Relaxation rate of a birth–death process with stimulated and spontaneous emission

A count n = 0, 1, 2, … rises by one at rate b(n) = (n + 1) (stimulated and spontaneous emission) and falls by one at rate d(n) = 2n + min(n, 5) (decay + service). Bound the generator's gap Δ, with no cut-off on n.

Bounds are rounded outwards (lower ones down, upper ones up), and the constant B in Hardy's inequality is rounded up. Percentages come from the printed bounds.

For any observable f, the differences f(n+1) − f(n) decay under a tridiagonal matrix whose row n is −d(n), a(n) = b(n) + d(n+1), −b(n+1). Constants drop out, so its lowest level is Δ. A positive trial vector with successive ratios v(n) gives Chen's Barta-type bound Δ ≥ inf κ(n), κ = a(n) − d(n)/v(n−1) − b(n+1)v(n).
With v = 1, κ = 1 for n ≥ 5, and runs 2, 2, 2, 2, 2, 1, 1, 1, …. Its least value is at n = 5, so Δ ≥ 1.
With v = 9/8, κ = (7n + 94)/72 for n ≥ 5, and runs 1.75, 47/24, 13/6, 2.375, 31/12, 43/24, …. Its least value is at n = 0, so Δ ≥ 7/4.

From π(n+1)/π(n) = b(n)/d(n+1), the equilibrium π runs 0.667, 0.222, 0.074, 0.025, 0.0082, 0.0027, …, with median 0. Hardy's inequality gives Δ ≥ 1/(4B), where B is the largest product of a tail's probability and the resistance Σ1/(πb) between it and the median. From the unrounded π, the largest is 0.3335 × 1.500 for n ≥ 1. So Δ ≥ 1/(4 × 0.501) ≥ 0.499.

To force κ ≥ x, take p(n) = b(n+1)v(n) from the pivots p(n) = a(n) − x − b(n)d(n)/p(n−1):
n | b | d | a | p at x = 1.97, rounded down | at 1.98, up
0 | 1 | 0 | 4 | 2.03 | 2.02
1 | 2 | 3 | 8 | 3.07 | 3.05
2 | 3 | 6 | 12 | 4.16 | 4.12
3 | 4 | 9 | 16 | 5.37 | 5.29
4 | 5 | 12 | 20 | 6.85 | 6.68
5 | 6 | 15 | 23 | 7.89 | 7.55
6 | 7 | 17 | 26 | 8.94 | 8.26
7 | 8 | 19 | 29 | 10 | 8.62
8 | 9 | 21 | 32 | 11.1 | 8.1
9 | 10 | 23 | 35 | 12.3 | 4.63
10 | 11 | 25 | 38 | 13.6 | −23.3
11 | 12 | 27 | 41 | 15.2 | –
12 | 13 | 29 | 44 | 17.2 | –
13 | 14 | 31 | 47 | – | –
As p(12) ≥ (6/5)b(13), continue with v = 6/5. Then κ(13 + j) − 1.97 ≥ (40j + 359)/300 ≥ 0, so Δ ≥ 1.97. The pivot −23.3 shows that a finite block has a level at or below 1.98, so Δ ≤ 1.98.

The same two tests, with x optimized:
pivots kept | tail v | Δ ≥ | Δ ≤ | width over the best upper bound | seconds
3 | 7/6 | 1.876 | 2.40 | 27% | 0.01
6 | 8/7 | 1.9709 | 2.039 | 3.5% | 0.01
9 | 11/10 | 1.97352 | 1.986 | 0.63% | 0.01
11 | 11/10 | 1.97361 | 1.9776 | 0.20% | 0.01
14 | 11/10 | 1.97376 | 1.97445 | 0.035% | 0.01
17 | 11/10 | 1.97380 | 1.97392 | 0.0061% | 0.01
20 | 21/20 | 1.97381 | 1.97384 | 0.0015% | 0.01

So 1.97381 ≤ Δ ≤ 1.97384, a width of 0.0015% of the upper bound. Hardy reaches 25% of that bound, and v = 9/8 reaches 89%. The test function n has ⟨b⟩/Var n ≈ 1.50/0.759, about 1.00 times that bound (uncertified).